Two protons and five neutrons in the 0g9/2 shell with J = 0 and J = 2 pairing: bounds on the lowest I = 1/2, T = 3/2 level

Two protons and five neutrons occupy one j = 9/2 orbit, a finite basis of 20 states, as in the simplest model of ⁸⁷Mo on a ⁸⁰Zr core. In MeV,
H = −n₀ − n₂,
where n_J counts the pairs of angular momentum J = 0, …, 9 (isospin 1 for even J, 0 for odd). Bound E, the lowest of the 13 levels with total spin I = 1/2 and isospin T = 3/2.

Bounds are rounded outwards (lower ones down, upper ones up), and the certificate's collected terms down. Gaps and percentages come from the printed numbers.

⟨H⟩ depends only on the mean n_J ≥ 0, so minimizing it under any conditions that every state obeys bounds E from below. There are 7·6/2 = 21 pairs, so E ≥ 21·(−1) = −21. Written as a sum over pairs, T² fixes Y = n₀ + n₂ + n₄ + n₆ + n₈ at T(T + 1)/2 + 3·7·5/8 = 15. Likewise I² fixes X = 2 n₁ + 6 n₂ + 12 n₃ + 20 n₄ + 30 n₅ + 42 n₆ + 56 n₇ + 72 n₈ + 90 n₉ at I(I + 1) + 7·5·j(j + 1) = 3/4 + 3465/4 = 867. These sum rules give −11.41, at n₂ = 251/22, n₈ = 79/22 and n₉ = 6.

The square of the rank-k multipole operator (k = 2, …, 9) can't be negative. Recoupled into pairs, it is G_k = 7 + 2 Σ R_k(J) n_J ≥ 0, with R_k(J) = −10(−1)^J{9/2 9/2 J; 9/2 9/2 k} (a 6j symbol). The isovector one (k ≥ 1) is G′_k = 21 + 2 (Σ_(J even) − 3 Σ_(J odd)) R_k(J) n_J ≥ 0. The SO(5) quasi-spin Casimir gives n₀ = [(7 − v)(19 − v)/4 + t(t + 1) − 15/4]/10 at seniority v and reduced isospin t. State counting allows (v, t) = (3, 1/2), (5, 5/2), (5, 3/2), (5, 1/2) and (7, 3/2), with n₀ = 13/10, 6/5, 7/10, 2/5 and 0, so n₀ ≤ 13/10.

Of these 18 inequalities the minimum violates five. Each step imposes the violated one that raises the bound most. Only the closest runners-up are named, and bounds come from the unrounded minima.
1. G′₁ = 21 − (198 n₀ − 570 n₁ + 174 n₂ − 450 n₃ + 118 n₄ − 234 n₅ + 30 n₆ + 78 n₇ − 90 n₈ + 486 n₉)/99 is −25.2 there. Imposing G′₁ ≥ 0 gives E ≥ −9.05, at n₁ ≈ 1.77, n₂ ≈ 9.04, n₈ ≈ 5.96 and n₉ ≈ 4.23. In its place, G₉ (which was −5.4) would give −9.06, G₃ (which was −0.94) would give −11.06 and G′₃ (which was −1.0) would give −11.25.
2. G₃ = 7 − (6006 n₀ + 4550 n₁ + 2093 n₂ − 555 n₃ − 2429 n₄ − 2709 n₅ − 1120 n₆ + 1568 n₇ + 2940 n₈ − 1764 n₉)/3003 is −5.3 there. Imposing G₃ ≥ 0 gives E ≥ −8.75, at n₂ ≈ 8.75, n₅ ≈ 2.60, n₆ ≈ 0.647, n₈ ≈ 5.60 and n₉ ≈ 3.40. In its place, G₆ (which was −2.2) would give −9.04.
3. G₉ = 7 − (92378 n₀ − 75582 n₁ + 50388 n₂ − 27132 n₃ + 11628 n₄ − 3876 n₅ + 969 n₆ − 171 n₇ + 19 n₈ − n₉)/46189 is −2.34 there. Imposing G₉ ≥ 0 gives E ≥ −7.86, at n₁ ≈ 0.933, n₂ ≈ 7.86, n₅ ≈ 1.23, n₆ ≈ 2.60, n₈ ≈ 4.54 and n₉ ≈ 3.83. In its place, G₆ (which was −2.3) would give −8.42.
4. G₆ = 7 + (858 n₀ + 130 n₁ − 416 n₂ − 160 n₃ + 328 n₄ + 104 n₅ − 365 n₆ + 247 n₇ − 75 n₈ + 9 n₉)/429 is −2.97 there. Imposing G₆ ≥ 0 gives E ≥ −7.55, at n₁ ≈ 0.933, n₂ ≈ 7.55, n₄ ≈ 1.51, n₅ ≈ 1.23, n₆ ≈ 0.674, n₈ ≈ 5.27 and n₉ ≈ 3.83.
Now all 18 hold. For a certificate, subtract the conditions with rounded multipliers, collect terms, and give all 21 pairs the lowest coefficient:
H ≥ H − 0.03676 G′₁ − 0.2396 G₃ − 0.409 G₉ − 0.1048 G₆ − 0.3023 (Y − 15) − 0.006671 (X − 867)
≥ 4.2724 − 0.1412 n₀ − 0.5630 n₁ − 0.5630 n₂ − 0.4926 n₃ − 0.5629 n₄ − 0.5629 n₅ − 0.5630 n₆ − 0.2814 n₇ − 0.5630 n₈ − 0.5629 n₉
≥ 4.2724 − 21·0.5630 ≥ −7.56. The unrounded certificate, which isn't printed, proves the stronger −7.55.
Leaving out one group at a time, the linear program falls to −9.04 without the odd-rank G_k, to −7.86 without the even-rank G_k and to −7.83 without the G′_k, and can spare seniority.

Trial states in this sector bound E from above. One of greatest G₂, with n_J ≈ 0.65, 0.66, 3.34, 0.96, 3.85, 0.85, 2.77, 0.56, 4.40, 2.97, gives E ≤ −3.98. The best I = 1/2, T = 3/2 vector in 714 determinants (0.1 s), with n_J ≈ 0.08, 0.40, 4.67, 0.50, 2.57, 1.62, 2.63, 1.64, 5.06, 1.84, gives E ≤ −4.75. The best vector's excess of 2.81 MeV over −7.56 comes from the certificate's terms (multiplier times value in the unrounded state), led by 0.409·2.12 for G₉ (31%), 0.2396·2.87 for G₃ (24%), 0.2816·1.64 for n₇ (16%), 0.03676·11.4 for G′₁ (15%) and 0.1048·2.80 for G₆ (10%).

For O of the form a†a†a† (T1) or a†a†a (T2), the three-body terms of O†O + OO† ≥ 0 cancel, which leaves 49 matrix conditions on the n_J, of size ≤ 10. Step 4 violates 15, above all T2 at rank 15/2 and isospin 1/2. That one implies 15 n₀ + 32 n₁ − 57 n₂ + 17 n₃ + 77 n₄ + 32 n₅ − 11 n₆ + 29 n₇ − n₈ + 23 n₉ ≥ 0, where step 4 has −169, and this cut alone gives −6.93. With all 49, a minimum (uncertified) has n_J ≈ 0.43, 0.83, 5.23, 0.81, 2.47, 0.86, 1.85, 0.15, 5.02, 3.35.
conditions | E ≥ | gap | time
sum rules | −11.41 | 242% | <1 ms
linear program | −7.55 | 102% | 3 ms
+ T1 | −7.55 | 102% | 30 ms
+ T2 | −5.66 | 33% | 90 ms
Gaps to the upper bound are shares of the 2.75 MeV of binding below −2.00, the mean energy of all T = 3/2 states. So −5.66 ≤ E ≤ −4.75 MeV, with the lower bound from the T2 row, whose own certificate isn't printed.

For 7 nucleons and I = 1/2, each isospin has its own value of Y, and so its own two lower bounds and upper bound:
T | levels | linear program | + T1, T2 | E ≤
1/2 | 15 | −7.99 | −5.93 | −4.24
3/2 | 13 | −7.55 | −5.66 | −4.75
5/2 | 4 | −6.68 | −5.21 | −3.92
The best trial state has T = 3/2, but these figures don't exclude T = 1/2 or 5/2 as the lowest.